Raising a lower bound with T1 and T2 operators, a few at a time: two N–H σ bonds of nitrosamine with its N1–H5 bond stretched to 1.65 Å

Nitrosamine (H₂N₂O, SMILES NN=O, with its heavy atoms numbered from the left), with its N1–H5 bond stretched from 1.01 to 1.65 Å. Bond lengths in Å: N1–H4 1.02. We keep 4 electrons in 4 localized RHF/6-31G* orbitals, and freeze the other 20. Filled in the mean field: 1 = σ(N1–H4), 2 = σ(N1–H5). Empty: 3 = σ*(N1–H5), 4 = σ*(N1–H4).

Let a_p and b_p remove an up and a down electron from orbital p, and E_pq = a_p†a_q + b_p†b_q. Then H = Σ h_pq E_pq + ½ Σ (pq|rs) (E_pq E_rs − δ_qr E_ps) is defined by these rounded integrals, with h_pq = h_qp and (pq|rs) = (qp|rs) = (rs|pq). Any others are set to zero. That can drop small repulsion integrals, apart from their mean field, which we add to h. With that and the rounding, this H is only a model of the active space. Energies are in millihartree.
h11 = −2565, h22 = −2054, h33 = −1562, h44 = −1413, h12 = −170, h13 = −20, h14 = −254, h23 = −340, h24 = −15, h34 = −21
(11|11) = 781, (11|22) = 435, (11|33) = 392, (11|44) = 676, (22|22) = 583, (22|33) = 539, (22|44) = 397, (33|33) = 572, (33|44) = 356, (44|44) = 660
(12|12) = 27, (13|13) = 25, (14|14) = 159, (23|23) = 174, (24|24) = 23, (34|34) = 17
(11|12) = −5, (11|13) = −27, (11|14) = 78, (11|23) = 145, (11|24) = 32, (11|34) = −13, (22|12) = 43, (22|13) = 33, (22|14) = 90, (22|23) = 73, (22|24) = −23, (22|34) = −13, (33|12) = 28, (33|13) = 27, (33|14) = 84, (33|23) = −10, (33|24) = −23, (33|34) = −10, (44|12) = −13, (44|13) = −25, (44|14) = 11, (44|23) = 128, (44|24) = 32, (44|34) = −12
(12|13) = 23, (12|14) = 26, (12|23) = 20, (12|24) = 3, (12|34) = 8, (13|14) = 6, (13|24) = 5, (13|34) = 12, (14|23) = 53, (14|24) = −23, (14|34) = −19, (23|24) = −2, (23|34) = −18, (24|34) = 16

E₀ is the lowest energy of this finite-basis H for N↑ = 2 up and N↓ = 2 down electrons. Write u_p = a_p†a_p and d_p = b_p†b_p for the occupations. ⟨H⟩ is linear in the moments, the expectation values of normal-ordered products, which make up the reduced density matrices (RDMs). As H is real, we can take the state to be real, so that a product and its adjoint have the same moment. We also average every state over exchanging up and down, so that ⟨d1⟩ = ⟨u1⟩ and so on. Minimizing ⟨H⟩ over all values of the moments that meet a chosen set of necessary conditions is a semidefinite program, and gives a lower bound (the variational 2-RDM method, or bootstrap).

The N-representability conditions that we impose are:
- Sum rules: ⟨(N↑ − 2)X⟩ = ⟨(N↓ − 2)X⟩ = 0, where X is 1, a_p†a_q or b_p†b_q.
- The square O†O has ⟨O†O⟩ ≥ 0 for every real combination O of the operators in a chosen basis, so that their moment matrix ⟨A†B⟩ is positive semidefinite. It has a block for each way of changing N↑ and N↓, up to exchanging them: a†a (with b†b and 1), a†b, aa, ba, a†a†, a†b†, a and a†. Complete blocks give the P (pair), Q (hole pair) and G (particle–hole) conditions.

For a cubic operator O, the three-body terms cancel in the anticommutator {O†, O} = O†O + OO†, which we take as its square. So ⟨{O†, O}⟩ ≥ 0 is one more condition on the same moments (Erdahl). Cubic operators in the basis get blocks of their own, with entries ⟨{A†, B}⟩. The blocks are a†aa (with b†ba) and b†aa, which if complete give the T2 condition, and aaa and baa, which give T1. As in the T2′ condition, block a†aa can also take linear operators L′ and L″, through ⟨(O + L′)†(O + L′) + (O + L″)(O + L″)†⟩ ≥ 0. We still write this as ⟨{O†, O}⟩, counting L′ and L″ among O's terms and marking them, as in a1′ and a1″.

This H is small enough to diagonalize, so we do that first. To make a trial state, we take the main kets of the exact lowest state, and optimize and round their amplitudes. This trial state, which we don't normalize, gives an upper bound. In its kets, pq creates the singlet pair a_p†b_q† + a_q†b_p†, and pp creates a_p†b_p†.
ψ = 1000|11 22⟩ − 213|11 33⟩ − 78|22 44⟩ − 30|11 23⟩ − 23|14 23⟩ − 20|12 33⟩ + 18|33 44⟩ − 17|12 44⟩ − 12|22 33⟩ − 11|11 44⟩ − 8|11 34⟩ − 7|11 24⟩ − 5|22 34⟩ − 4|13 24⟩ + 4|13 44⟩ + 4|24 33⟩ − 2|14 22⟩
Its energy is U ≈ −6243.159, and its correlation energy, counted from its first ket, is 55. The orbitals hold 1.98, 1.91, 0.09 and 0.02 electrons. By the gap we mean U minus the lower bound, and by a gain or loss a rise or fall of the lower bound. We also use E₀ to judge our progress and decide when to stop.

We start with every linear and quadratic operator in the basis. The bound is then −6244.033.

At each step we look for single operators or small groups that would rule out the current minimizer, and shortlist them, mainly by cheap estimates that use ψ. We try each candidate by solving again, and keep the one that raises the bound most per operator. Those that we show or work through are picked afterwards: the winner, and a sample that favours large gains and violations. Choices are made before rounding, and ties or very near ties are broken arbitrarily. Gains, losses and computed bounds follow from the rounded gaps, so a very small gain or loss shows as zero. Moments, matrix entries, weights and other diagnostics are each rounded from unrounded values, so they can disagree in the last digits, or show as zero when small. Numbers are computed in floating point unless they are called proved. Proved bounds are rounded outwards, and the windows between them come from the printed numbers, as do percentages. By the minimizer we mean the optimal moments, taken near their analytic centre if they aren't unique.

The dual solution is a certificate: it writes ⟨H⟩ as the bound plus nonnegative terms, such as weighted squares. A term's slack is its value in ψ, so the slacks add up to the gap and show where the bound, or ψ, falls short. In a tight certificate, an operator's square can therefore have a large weight only if the operator nearly annihilates ψ. A certificate's split into squares isn't unique, so squares that we quote in different places can come from different splits.

Step 1. The gap is 0.874. We try 24 candidates, and show 5.
Slack in each block or other part of the certificate, leaving out any that rounds to zero: a†a 0.58, a†b 0.10, ba 0.10, a†b† 0.09.
The off-diagonal moments that lower the minimizer's energy most, relative to ψ, are ⟨a1†b2†b3a4⟩ = −0.0254 (−0.0221 in ψ; coefficient 212 in ⟨H⟩, counting every term with this moment), ⟨a1†b1†b4a4⟩ = −0.0789 (−0.0774 in ψ; coefficient 318 in ⟨H⟩) and ⟨a1†b1†b3a3⟩ = −0.021 (−0.012 in ψ; coefficient 50 in ⟨H⟩).
Gains from some candidates: b1†a4a1, b1†a4a2 and b4†a4a3 → 0.010; b1†a4a2 and b2†a4a1 → 0.026; b3†a3a1, b3†a4a2 and b3†a4a3 → 0.015; b4a2a1 and b2a3a2 → 0.023; b1a4a1 and b2a4a2 → 0.025.
A larger group can help where its members can't. So when progress is slow, we may also add many of a block's operators at once, and repeatedly drop those that the certificate needs least. Of the groups along the way that are small enough for one step (never over 14) and keep over 15% of the gain that the pruning starts with, we take the one that gains most per operator. Blocks that are hardly violated or lack fewer than four operators are left out. A dash means that the operators added gain too little to be worth pruning, or that pruning left no such group. In block a†aa the pruning starts from only 64 of the missing operators.
block | lowest eigenvalue if complete | missing operators | gain from all | group left by pruning | its gain | per operator
a†aa | −0.0024 | 96 | 0.855 | u2a1, u3a1, a4†a3a2, b1†b3a1, b1†b2a2, b2†b3a3, b3†b2a4, d4a1, d4a2, b4†b2a3, b4†b1a4, b4†b3a4, a1′ | 0.089 | 0.0068
b†aa | −0.0014 | 24 | 0.793 | b1†a3a1, b1†a4a2, b2†a3a1, b2†a4a1, b2†a3a2, b2†a4a2, b2†a4a3, b3†a4a1, b3†a4a3, b4†a2a1, b4†a4a3 | 0.578 | 0.053
baa | −0.0014 | 24 | 0.793 | b2a2a1, b3a2a1, b4a2a1, b1a3a1, b2a3a1, b2a4a1, b2a3a2, b3a3a2, b1a4a2, b2a4a2, b4a4a3 | 0.578 | 0.053
We keep b2a2a1, b3a2a1, b4a2a1, b1a3a1, b2a3a1, b2a4a1, b2a3a2, b3a3a2, b1a4a2, b2a4a2 and b4a4a3.

In tables, O combines the new operators, and perhaps some already in the basis, so that its square has a negative average at the minimizer.

Step 2. The gap is 0.296. We try 22 candidates, and show 7.
Terms with most slack, taking at most one from each block: the square of a1†a4 + b1†b4 + 0.51 u2 − 1.05 + … with weight 207 has 0.08; the square of a2†b3 + 0.46 a3†b3 − 0.26 a1†b4 + 0.24 a2†b2 + … with weight 282 has 0.045.
The minimizer has ⟨u2a1†a3⟩ = 0.0018 (−0.0005 in ψ; coefficient 52 in ⟨H⟩). For A = b4a3a2, B = b4a2a1 and C = b2a3a2,
⟨{A†, A}⟩ = 1 − ⟨u2⟩ − ⟨u3⟩ − ⟨u4⟩ + ⟨u2u3⟩ + ⟨u2d4⟩ + ⟨u3d4⟩ = 0.00012
⟨{A†, B}⟩ = ⟨a1†a3⟩ − ⟨u2a1†a3⟩ − ⟨d4a1†a3⟩ = −0.00030, ⟨{B†, B}⟩ = 1 − ⟨u1⟩ − ⟨u2⟩ − ⟨u4⟩ + ⟨u1u2⟩ + ⟨u1d4⟩ + ⟨u2d4⟩ = 0.00077
⟨{A†, C}⟩ = −⟨a2†a4⟩ + ⟨d2a2†a4⟩ + ⟨d3a2†a4⟩ = 0.00013, ⟨{B†, C}⟩ = −⟨a1†b4†b2a3⟩ = 0.00052, ⟨{C†, C}⟩ = 1 − 2⟨u2⟩ − ⟨u3⟩ + ⟨u2u3⟩ + ⟨u2d2⟩ + ⟨u2d3⟩ = 0.00048
So O = A + 0.7B − 0.7C has ⟨{O†, O}⟩ = −0.00038, against 0.00012 in ψ.
Adding b4a3a2 gains 0.037.
Other candidates:
add | O | ⟨{O†, O}⟩ | in ψ | gain
b1†a3a2, b3†a3a2, b3†a4a3 | b3†a3a2 − 0.7 b1†a3a2 − 0.4 b3†a4a3 | −0.00036 | 0.00010 | 0.012
b3a4a1 | b3a4a1 + 0.6 b4a2a1 − 0.6 b2a3a1 − 0.1 b2a4a2 − 0.02 b4a4a3 | −0.00047 | 0.00014 | 0.038
b4a4a1 | b4a2a1 + 0.2 b4a4a1 − 0.1 b1a3a1 + 0.01 b2a2a1 − 0.01 b4a4a3 | −0.000025 | 0.000073 | 0.009
b3a4a2 | b2a3a2 − 0.7 b4a2a1 − 0.4 b3a4a2 | −0.00022 | 0.000078 | 0.032
b1a4a3 | b1a4a2 − 0.8 b2a4a1 + 0.6 b1a4a3 + 0.1 b1a3a1 + 0.01 b4a4a3 | −0.00029 | 0.00028 | 0.011
b3a4a3 | b2a4a1 + 0.9 b1a4a2 − 0.6 b2a4a2 − 0.3 b2a3a1 − 0.16 b3a4a3 + 0.15 b1a3a1 | −0.00035 | 0.000049 | 0.021
We keep b3a4a1, which takes three electrons from σ(N1–H4), σ*(N1–H5) and σ*(N1–H4). Since b3a4a1 takes an electron from the nearly empty σ*(N1–H4), and its adjoint puts an electron into the nearly full σ(N1–H4), both nearly annihilate ψ, and its square averages to only 0.0001 there. The new certificate has b3a4a1 in the square of b2a3a2 − 0.52 b2a4a1 − 0.47 b3a4a1 − 0.18 b3a3a2 + …, with weight 603, and its cross terms with b3a4a1 supply −295 of the coefficient −1360 of ⟨a2†a3⟩ in ⟨H⟩.

Step 3. The gap is 0.258. We try 22 candidates, and show 7.
For A = b4†a4a1, B = b4†a4a3 and C = b4†a4a2,
⟨{A†, A}⟩ = ⟨u4⟩ + ⟨u1u4⟩ − ⟨u1d4⟩ − ⟨u4d4⟩ = 0.000105
⟨{A†, B}⟩ = ⟨u4a1†a3⟩ − ⟨d4a1†a3⟩ = −0.000344, ⟨{B†, B}⟩ = ⟨u4⟩ + ⟨u3u4⟩ − ⟨u3d4⟩ − ⟨u4d4⟩ = 0.00077
⟨{A†, C}⟩ = ⟨u4a1†a2⟩ − ⟨d4a1†a2⟩ = −0.00004, ⟨{B†, C}⟩ = ⟨u4a2†a3⟩ − ⟨d4a2†a3⟩ = −0.00020, ⟨{C†, C}⟩ = ⟨u4⟩ + ⟨u2u4⟩ − ⟨u2d4⟩ − ⟨u4d4⟩ = 0.0011
So O = A + 0.4B + 0.1C has ⟨{O†, O}⟩ = −0.000060, against 0.000091 in ψ.
Adding b4†a4a1, b4†a4a2 and b4†a4a3 gains 0.001.
Other candidates:
add | O | ⟨{O†, O}⟩ | in ψ | gain
b2†a4a1, b4†a4a1, b4†a4a3 | b4†a4a1 − 0.7 b2†a4a1 + 0.7 b4†a4a3 | −0.00041 | 0.00012 | 0.012
b4a3a1 | b3a4a1 − 0.4 b4a3a1 + 0.3 b4a2a1 − 0.3 b3a3a2 + 0.2 b1a4a2 | −0.000054 | 0.000059 | 0.006
b1a4a1 | b1a4a1 − 0.7 b3a4a1 − 0.5 b1a4a2 − 0.1 b1a3a1 − 0.1 b2a4a2 | −0.00030 | 0.000062 | 0.035
b4a3a2 | b4a3a2 + 0.7 b4a2a1 − 0.7 b2a3a2 | −0.00041 | 0.00012 | 0.029
b2a4a3 | b2a3a2 + 0.7 b2a4a3 + 0.6 b2a3a1 − 0.4 b3a3a2 + 0.2 b2a4a2 − 0.13 b1a3a1 | −0.00026 | 0.00019 | 0.036
b3a4a3 | b2a4a1 + 0.7 b1a4a2 − 0.5 b2a4a2 − 0.3 b2a3a1 − 0.14 b3a4a3 + 0.13 b1a3a1 | −0.00020 | 0.000057 | 0.017
We keep b2a4a3, which takes three electrons from σ(N1–H5), σ*(N1–H5) and σ*(N1–H4). Since b2a4a3 takes an electron from the nearly empty σ*(N1–H4), and its adjoint puts an electron into the nearly full σ(N1–H5), both nearly annihilate ψ, and its square averages to only 0.0016 there. The new certificate has b2a4a3 in the square of b4a2a1 − 0.37 b3a4a1 + 0.36 b2a4a3 + 0.35 b2a3a2 + …, with weight 352, and its cross terms with b2a4a3 supply all of the coefficient −92 of ⟨d2a2†a4⟩ in ⟨H⟩.

Step 4. The gap is 0.222. We try 23 candidates, and show 8.
(a) The minimizer has ⟨a1†a3⟩ = 0.0017 (−0.0006 in ψ; coefficient −80 in ⟨H⟩). For A = b3†a3a2, B = b1†a3a2 and C = b3†a2a1,
⟨{A†, A}⟩ = ⟨u3⟩ + ⟨u2u3⟩ − ⟨u2d3⟩ − ⟨u3d3⟩ = 0.000119
⟨{A†, B}⟩ = ⟨a1†a3⟩ − ⟨d2a1†a3⟩ − ⟨d3a1†a3⟩ = 0.000239, ⟨{B†, B}⟩ = ⟨u1⟩ − ⟨u1d2⟩ − ⟨u1d3⟩ + ⟨u2u3⟩ = 0.00040
⟨{A†, C}⟩ = −⟨u2a1†a3⟩ + ⟨d3a1†a3⟩ = −0.0023, ⟨{B†, C}⟩ = ⟨a1†b1†b3a3⟩ = −0.0128, ⟨{C†, C}⟩ = ⟨u3⟩ + ⟨u1u2⟩ − ⟨u1d3⟩ − ⟨u2d3⟩ = 0.95
So O = A − 0.8B − 0.01C has ⟨{O†, O}⟩ = −0.000071, against 0.00029 in ψ.
Adding b1†a3a2, b3†a2a1 and b3†a3a2 gains 0.001.
(b) The minimizer has ⟨a1†a3⟩ = 0.0017 (−0.0006 in ψ; coefficient −80 in ⟨H⟩). For A = b1†a3a2, B = b3†a3a2 and C = b2†a3a1,
⟨{A†, A}⟩ = ⟨u1⟩ − ⟨u1d2⟩ − ⟨u1d3⟩ + ⟨u2u3⟩ = 0.00040
⟨{A†, B}⟩ = ⟨a1†a3⟩ − ⟨d2a1†a3⟩ − ⟨d3a1†a3⟩ = 0.00024, ⟨{B†, B}⟩ = ⟨u3⟩ + ⟨u2u3⟩ − ⟨u2d3⟩ − ⟨u3d3⟩ = 0.00012
⟨{A†, C}⟩ = −⟨a1†b1†b2a2⟩ = −0.0037, ⟨{B†, C}⟩ = −⟨a1†b3†b2a2⟩ = −0.0002, ⟨{C†, C}⟩ = ⟨u2⟩ + ⟨u1u3⟩ − ⟨u1d2⟩ − ⟨u2d3⟩ = 0.049
So O = A − B + 0.1C has ⟨{O†, O}⟩ = −0.00017, against 0.00029 in ψ.
Adding b1†a3a2, b2†a3a1 and b3†a3a2 gains 0.004, though none of them helps alone.
Gains from other candidates: b1†a3a2, b3†a3a2 and b3†a4a2 → 0.001; b4†a4a1 and b4†a4a3 → 0.000; b1a2a1 → 0.004; b1a4a1 → 0.061; b4a4a1 → 0.003; b3a4a3 → 0.034.
We keep b1a4a1, which takes three electrons from σ(N1–H4) and σ*(N1–H4). The new certificate has b1a4a1 in the square of b1a4a1 + 0.5 b2a3a2 − 0.34 b3a4a1 + 0.28 b2a3a1 + …, with weight 514.

Step 5. The gap is 0.161. We try 19 candidates, and show 8.
(a) The minimizer has ⟨u3⟩ = 0.04625 (0.04594 in ψ). For A = b3a4a1, B = b1a4a3 and C = b3a3a2,
⟨{A†, A}⟩ = 1 − ⟨u1⟩ − ⟨u3⟩ − ⟨u4⟩ + ⟨u1u4⟩ + ⟨u1d3⟩ + ⟨u3d4⟩ = 0.00011
⟨{A†, B}⟩ = ⟨a1†b3†b1a3⟩ = −0.00023, ⟨{B†, B}⟩ = 1 − ⟨u1⟩ − ⟨u3⟩ − ⟨u4⟩ + ⟨u1d3⟩ + ⟨u1d4⟩ + ⟨u3u4⟩ = 0.00073
⟨{A†, C}⟩ = ⟨a1†a4†a3a2⟩ = 0.00015, ⟨{B†, C}⟩ = −⟨a1†b4†b2a3⟩ = 0.00044, ⟨{C†, C}⟩ = 1 − ⟨u2⟩ − 2⟨u3⟩ + ⟨u2u3⟩ + ⟨u2d3⟩ + ⟨u3d3⟩ = 0.00096
So O = A + 0.5B − 0.4C has ⟨{O†, O}⟩ = −0.000080, against 0.000068 in ψ.
Adding b1a4a3 gains 0.028.
(b) The minimizer has ⟨u3⟩ = 0.04625 (0.04594 in ψ) and ⟨u1a2†a3⟩ = −0.0230 (−0.0222 in ψ; coefficient 488 in ⟨H⟩). For A = b2a3a2, B = b4a2a1, C = b4a3a1 and D = b2a4a3,
⟨{A†, A}⟩ = 1 − 2⟨u2⟩ − ⟨u3⟩ + ⟨u2u3⟩ + ⟨u2d2⟩ + ⟨u2d3⟩ = 0.000341
⟨{A†, B}⟩ = −⟨a1†b4†b2a3⟩ = 0.000438, ⟨{B†, B}⟩ = 1 − ⟨u1⟩ − ⟨u2⟩ − ⟨u4⟩ + ⟨u1u2⟩ + ⟨u1d4⟩ + ⟨u2d4⟩ = 0.000789
⟨{A†, C}⟩ = ⟨a1†b4†b2a2⟩ = 0.000204, ⟨{B†, C}⟩ = −⟨a2†a3⟩ + ⟨u1a2†a3⟩ + ⟨d4a2†a3⟩ = −0.000142, ⟨{C†, C}⟩ = 1 − ⟨u1⟩ − ⟨u3⟩ − ⟨u4⟩ + ⟨u1u3⟩ + ⟨u1d4⟩ + ⟨u3d4⟩ = 0.00113
⟨{A†, D}⟩ = ⟨a2†a4⟩ − ⟨d2a2†a4⟩ − ⟨u3a2†a4⟩ = 0.000329, ⟨{B†, D}⟩ = 0, ⟨{C†, D}⟩ = −⟨a1†b4†b2a4⟩ = −0.00006, ⟨{D†, D}⟩ = 1 − ⟨u2⟩ − ⟨u3⟩ − ⟨u4⟩ + ⟨u2d3⟩ + ⟨u2d4⟩ + ⟨u3u4⟩ = 0.00169
So O = A − 0.6B − 0.3C − 0.2D has ⟨{O†, O}⟩ = −0.000044, against 0.00014 in ψ.
Adding b4a3a1 gains 0.025.
Gains from other candidates: b1†a2a1, b2†a4a1 and b4†a3a1 → 0.000; b1†a2a1, b3†a3a2 and b4†a4a2 → 0.001; b3a3a1 → 0.014; b4a4a1 → 0.005; b1a3a2 → 0.024; b3a4a2 → 0.016.
We keep b1a4a3, which takes three electrons from σ(N1–H4), σ*(N1–H5) and σ*(N1–H4).

Step 6. The gap is 0.133. We try 17 candidates, and show 5.
Terms with most slack: the square of a1†a4 + b1†b4 + 0.36 a2†a3 + 0.36 b2†b3 + … with weight 255 has 0.051; the square of b3a3 − 0.51 b4a4 + 0.2 b2a2 − 0.11 b3a2 + … with weight 290 has 0.019; the square of b2a3a1 + 0.92 b1a4a1 + 0.7 b2a3a2 − 0.54 b3a4a1 + … with weight 239 has 0.012.
add | O | ⟨{O†, O}⟩ | in ψ | gain
b1a2a1, b4a3a2, b3a4a2 | b4a3a2 + 0.7 b3a4a2 − 0.7 b2a4a3 + 0.5 b1a4a3 + 0.4 b4a2a1 − 0.02 b1a2a1 | −0.00027 | 0.000082 | 0.034
b4a3a1 | b3a4a1 + 0.8 b1a4a3 + 0.7 b4a3a1 + 0.01 b2a2a1 | −0.00019 | 0.00018 | 0.017
b1a3a2 | b1a3a2 + 0.5 b2a3a2 − 0.2 b1a4a3 − 0.13 b1a3a1 + 0.03 b2a4a2 + 0.02 b4a4a3 | −0.000050 | 0.000011 | 0.013
b3a4a2 | b3a3a2 + 0.9 b3a2a1 − 0.8 b3a4a2 + 0.6 b2a4a1 − 0.6 b1a4a3 + 0.07 b2a2a1 | −0.00013 | 0.000046 | 0.022
b3a4a3 | b2a3a2 + 0.9 b2a4a1 − 0.45 b2a4a2 + 0.4 b1a4a2 − 0.3 b3a2a1 − 0.12 b3a4a3 | −0.000076 | 0.000032 | 0.009
We keep b3a4a2, which takes three electrons from σ(N1–H5), σ*(N1–H5) and σ*(N1–H4).

Step 7. The gap is 0.111. We try 16 candidates, and show 6.
Slack by part: a†a 0.054, a†b 0.018, aa 0.001, ba 0.019, a†a† 0.001, a†b† 0.005, baa 0.013.
add | O | ⟨{O†, O}⟩ | in ψ | gain
b1a2a1, b4a3a2 | b4a3a2 − 0.6 b2a4a3 + 0.5 b3a4a2 + 0.5 b1a4a3 − 0.02 b1a2a1 + 0.01 b4a4a3 | −0.00010 | 0.00011 | 0.012
b1a3a2 | (no short one found with round coefficients and a sizeable violation) | – | – | 0.009
b4a3a1 | b3a4a1 + 0.9 b1a4a3 + 0.76 b4a3a1 + 0.27 b2a4a1 + 0.01 b2a2a1 | −0.00011 | 0.00017 | 0.009
b4a3a2 | b4a2a1 − 0.7 b4a3a2 − 0.1 b1a3a1 − 0.017 b4a4a3 + 0.01 b2a2a1 | −0.000042 | 0.000084 | 0.006
b4a3a2, b4a4a2 | b4a3a2 + 0.9 b1a4a1 − 0.8 b4a2a1 + 0.4 b2a3a1 + 0.05 b4a4a2 + 0.03 b4a4a3 | −0.00010 | 0.00011 | 0.016
b3a4a3 | b2a4a1 + 0.7 b1a4a2 − 0.5 b2a4a2 − 0.3 b2a3a1 − 0.133 b3a4a3 + 0.13 b1a3a1 | −0.000067 | 0.000027 | 0.007
We keep b1a3a2, which takes three electrons from σ(N1–H4), σ(N1–H5) and σ*(N1–H5). The new certificate has b1a3a2 in the square of b2a3a2 + 0.63 b2a3a1 + 0.63 b1a3a2 + 0.5 b1a4a2 + …, with weight 225.

Step 8. The gap is 0.102. We try 14 candidates, and show 4.
add | O | ⟨{O†, O}⟩ | in ψ | gain
b1a2a1, b4a3a1, b4a3a2 | b4a3a2 − 0.8 b2a4a3 + 0.7 b3a4a2 − 0.4 b4a3a1 − 0.02 b1a2a1 + 0.01 b4a4a3 | −0.00012 | 0.00017 | 0.007
b3a3a1 | (no short one found with round coefficients and a sizeable violation) | – | – | 0.006
b4a3a1 | b3a4a1 + b1a4a3 + 0.7 b4a3a1 + 0.27 b2a4a1 + 0.01 b2a2a1 | −0.00011 | 0.00013 | 0.005
b4a3a2, b4a4a2 | b4a3a2 − 0.8 b2a4a3 + 0.7 b3a4a2 − 0.6 b1a4a3 + 0.1 b4a4a2 + 0.01 b4a4a3 | −0.00011 | 0.00015 | 0.010
We keep b3a3a1, which takes three electrons from σ(N1–H4) and σ*(N1–H5).

Step 9. The gap is 0.096. We try 11 candidates, and show 3.
Terms with most slack: the square of a1†a4 + b1†b4 + 0.36 a2†a3 + 0.36 b2†b3 + … with weight 240 has 0.045; the square of a2†b3 − 0.2 a3†b2 + 0.2 a1†b3 − 0.12 a1†b1 + … with weight 580 has 0.023; the square of b4a4 − 0.36 b3a3 + 0.08 b3a2 + 0.08 b2a3 + … with weight 287 has 0.010.
add | O | ⟨{O†, O}⟩ | in ψ | gain
b1a2a1, b4a3a2, b4a4a2 | b4a3a2 − 0.9 b2a4a3 + 0.75 b3a4a2 + 0.06 b4a4a2 + 0.012 b4a4a3 − 0.01 b1a2a1 | −0.000076 | 0.00013 | 0.006
b4a3a1 | b3a4a1 + 0.9 b1a4a3 + 0.7 b4a3a1 + 0.3 b2a4a1 + 0.1 b3a3a1 + 0.04 b2a2a1 | −0.00012 | 0.000071 | 0.002
b4a4a1, b4a3a2 | (no short one found with round coefficients and a sizeable violation) | – | – | 0.006
We keep b4a4a1 and b4a3a2.

Step 10. The gap is 0.090. We try 3 candidates, and show 1.
add | O | ⟨{O†, O}⟩ | in ψ | gain
b4a4a2 | (no short one found with round coefficients and a sizeable violation) | – | – | 0.003
We keep b4a4a2, which takes three electrons from σ(N1–H5) and σ*(N1–H4).

Step 11. The gap is 0.087. We try 2 candidates.
Gains from some candidates: b1a2a1 → 0.002; b3a4a3 → 0.003.
We keep b3a4a3, which takes three electrons from σ*(N1–H5) and σ*(N1–H4).

Step 12. The gap is 0.084. We try 1 candidate.
Gains from some candidates: b1a2a1 → 0.003.
We keep b1a2a1, which takes three electrons from σ(N1–H4) and σ(N1–H5). To see why b1a4a3 and b1a2a1 go together, note that b1a4a3|14 23⟩ = −b1a2a1|11 22⟩ and b1a4a3|13 24⟩ = b1a2a1|11 22⟩. In ψ, |14 23⟩, |13 24⟩ and |11 22⟩ have amplitudes −23, −4 and 1000, so they cancel in b1a4a3 − 0.019 b1a2a1. Its square averages to 0.00035 in ψ, against 0.00070 for b1a4a3 alone.

With 23 operators added, the bound is −6243.240 and the gap is 0.081. We stop here, because we find no single operator or small group that rules out the minimizer. Adding many operators at once and pruning them gives no useful small group either.

Gains from completing one block: a†aa → 0.062; b†aa → 0.000; aaa → 0.000; baa → 0.000.
Completing every cubic block would leave a gap of 0.019.

To see which of the first 11 choices still matter, we take each out of the final basis in turn:
operators | gain when added | loss if removed now
b2a2a1, b3a2a1, b4a2a1, b1a3a1, b2a3a1, b2a4a1, b2a3a2, b3a3a2, b1a4a2, b2a4a2, b4a4a3 | 0.578 | 0.508
b3a4a1 | 0.038 | 0.002
b2a4a3 | 0.036 | 0.002
b1a4a1 | 0.061 | 0.002
b1a4a3 | 0.028 | 0.005
b3a4a2 | 0.022 | 0.002
b1a3a2 | 0.009 | 0.000
b3a3a1 | 0.006 | 0.002
b4a4a1, b4a3a2 | 0.006 | 0.007
b4a4a2 | 0.003 | 0.004
b3a4a3 | 0.003 | 0.004

Call an orbital full if it holds over 1.5 electrons in ψ, empty if under 0.5, and otherwise half-full. This is what the bound loses when a whole class of operators is taken out of the basis, leaving aside the constant and any linear operators:
takes electrons from | puts them into | operators | loss
full, full, full | – | 2 | 0.030
empty, full, full | – | 10 | 0.258
empty, empty, full | – | 9 | 0.233
empty, empty, empty | – | 2 | 0.043

The sum-of-squares certificate for the conditions that we chose, rounded to rational numbers and verified in exact arithmetic, proves E₀ ≥ −6243.241. These are some of its main squares:
weight | operator | slack
429 | a2†b3 + 0.21 a1†b3 − 0.2 a3†b2 − 0.14 a2†b2 + … | 0.014
205 | a2†b2† + 0.7 a1†b1† + 0.33 a1†b2† + 0.33 a2†b1† + … | 0.005
793 | b1a4a1 − 0.2 b4a2a1 − 0.17 b3a2a1 − 0.16 b2a4a1 + … | 0.002
595 | b1a4a2 + 0.61 b3a2a1 + 0.54 b2a3a1 − 0.23 b4a2a1 + … | 0.001
376 | b2a3a2 − 0.6 b3a3a2 + 0.4 b3a4a1 + 0.3 b4a4a1 + … | 0.003
262 | b1a4a3 + 0.95 b4a4a1 + 0.71 b2a4a3 − 0.41 b3a3a2 + … | 0.002
Note that a2†b3|11 33⟩ = −a3†b2|11 22⟩. These kets have amplitudes −213 and 1000 in ψ, so they cancel in a2†b3 − 0.21 a3†b2. Its square averages to 0.00051 in ψ, against 0.044 for a2†b3 alone.

With the trial state, we have proved −6243.241 ≤ E₀ ≤ −6243.159, a window of 0.082, or 0.15% of ψ's correlation energy. Our earlier diagonalization gave E₀ ≈ −6243.179, so the lower bound is off by 0.062 and the upper by 0.020.